Is Seidl's plan optimal for three electrons with a softened Coulomb repulsion?

On a continuous line, the unit cells from x = 0 to 13 have constant densities ρ = A 0.1, B 0.1, C 0.1, D 0.15, E 0.15, F 0.2, G 0.2, H 0.25, J 0.25, K 0.3, L 0.35, M 0.4, P 0.45. Pairs at distance d repel with w = 1/√(d² + 6.25). V is the least mean repulsion of any plan, a joint distribution of the 3 positions with density ρ.

Bounds on V are rounded outwards (lower ones down, upper ones up), and percentages come from the printed numbers. Numbers after “at least” are rounded down, and those after “within” up, as is the constant κ.

With ∫xρ = 24.8 and ∫x²ρ = 241.50, the mean d² of a pair is at most (241.50 − 615.04/3) ≈ 36.5, which would need a fixed centre of mass. As w is falling and convex in d², V ≥ 0.458.

The running totals of ρ are 0.1, 0.2, 0.3, 0.45, 0.6, 0.8, 1, 1.25, 1.5, 1.8, 2.15, 2.55, 3. Seidl's plan puts particles where they reach t, t + 1 and t + 2, for t uniform in (0, 1), moving linearly through
t | positions | repulsion, at the unrounded positions
0 | 0, 7, 10.57 | 0.456
0.1 | 1, 7.4, 10.86 | 0.478
0.15 | 1.5, 7.6, 11 | 0.490
0.2 | 2, 7.8, 11.13 | 0.504
0.25 | 2.5, 8, 11.25 | 0.519
0.3 | 3, 8.2, 11.38 | 0.535
0.45 | 4, 8.8, 11.75 | 0.566
0.5 | 4.33, 9, 11.88 | 0.577
0.55 | 4.67, 9.17, 12 | 0.588
0.6 | 5, 9.33, 12.11 | 0.600
0.8 | 6, 10, 12.56 | 0.634
1 | 7, 10.57, 13 | 0.670
Integrating over t gives V ≤ 0.5714574. The plan would be optimal if w were convex in d, but w is concave below d ≈ 1.77. The tangent at d = 3.19 stays under w down to 0, and using it on that stretch makes w convex and gives V ≥ 0.5703462. The two differ because neighbours come within 2.43.

A plan on cell centres becomes a continuous one, with the same distances, when all particles slide together across their cells. This one gives V ≤ 0.5770:
probability | cells | d | repulsion, rounded
0.1 | AHL | 7, 10, 3 | 0.1345 + 0.0970 + 0.2561 = 0.4876
0.05 | BHL | 6, 9, 3 | 0.1538 + 0.1071 + 0.2561 = 0.5170
0.05 | BHM | 6, 10, 4 | 0.1538 + 0.0970 + 0.2120 = 0.4628
0.05 | CHM | 5, 9, 4 | 0.1789 + 0.1071 + 0.2120 = 0.4980
0.05 | CJM | 6, 9, 3 | 0.1538 + 0.1071 + 0.2561 = 0.5170
0.15 | DJM | 5, 8, 3 | 0.1789 + 0.1193 + 0.2561 = 0.5543
0.05 | EJM | 4, 7, 3 | 0.2120 + 0.1345 + 0.2561 = 0.6026
0.05 | EKM | 5, 7, 2 | 0.1789 + 0.1345 + 0.3123 = 0.6257
0.05 | EKP | 5, 8, 3 | 0.1789 + 0.1193 + 0.2561 = 0.5543
0.2 | FKP | 4, 7, 3 | 0.2120 + 0.1345 + 0.2561 = 0.6026
0.2 | GLP | 4, 6, 2 | 0.2120 + 0.1538 + 0.3123 = 0.6781

For a lower bound, take any plan and round each coordinate up or down at random, independently and without bias, to a mesh of spacing h. That adds a variance of h²/6 on average, so if w″ ≤ κ the repulsion rises by at most κh²/6 for each pair, or κh²/2 in all. Here w″ peaks at d² = 9.375, and κ = 0.013 suffices. Whatever the plan, each cell's weight goes equally to its ends, giving node occupations m. So for any potential u on the nodes, the rounded plan costs at least the mesh bound, Σmu + min(repulsion − Σu), minimized over all their configurations. For h = 1, with an optimal u rounded:
x = 0, 1, 2, 3, 4, 5, 6, 7, 8, 9, 10, 11, 12, 13: m = 0.05, 0.1, 0.1, 0.125, 0.15, 0.175, 0.2, 0.225, 0.25, 0.275, 0.325, 0.375, 0.425, 0.225; u = 0, 0.0277, 0.057, 0.0943, 0.1397, 0.188, 0.2405, 0.3038, 0.3286, 0.3396, 0.3627, 0.3749, 0.3186, 0.243
Rounded down, Σmu is 0.81465 and the minimum is −0.24364, with particles at 4, 9 and 12.

Finer meshes, with upper bounds from sliding plans across cells of side h (the best of which stands for V in gap/V), give
h | nodes | mesh bound | κh²/2, rounded up | V ≥ | V ≤ | gap/V | time
1 | 14 | 0.5710 | 0.0065 | 0.5645 | 0.5770 | 2.2% | 0.01 s
1/2 | 27 | 0.57177 | 0.00163 | 0.57014 | 0.57248 | 0.41% | 0.01 s
1/4 | 53 | 0.57150 | 0.00041 | 0.57109 | 0.57177 | 0.12% | 0.03 s
1/8 | 105 | 0.571449 | 0.000102 | 0.571347 | 0.571544 | 0.034% | 0.1 s
1/16 | 209 | 0.571462 | 0.000026 | 0.571436 | 0.571474 | 0.0066% | 0.8 s
1/32 | 417 | 0.5714580 | 0.0000064 | 0.5714516 | 0.5714624 | 0.0019% | 5 s

The best of these bounds are 0.5714516 ≤ V ≤ 0.5714574, so Seidl's plan is within 0.0011%, but not proved optimal. Changing the range in w = 1/√(d² + s), and taking the better of the mesh h = 1/16 and the bounds from Seidl's plan:
s | V ≥ | V ≤ | Seidl's plan | which is
1 | 0.6645 | 0.6646 | 0.6646 | optimal, as the tangent at d = 1.28 leaves w unchanged at all its distances
2.25 | 0.6370 | 0.6371 | 0.6371 | optimal, as the tangent at d = 1.91 leaves w unchanged at all its distances
16 | 0.477216 | 0.477233 | 0.477679 | too high by at least 0.093%
56.25 | 0.32594 | 0.32596 | 0.32879 | too high by at least 0.86%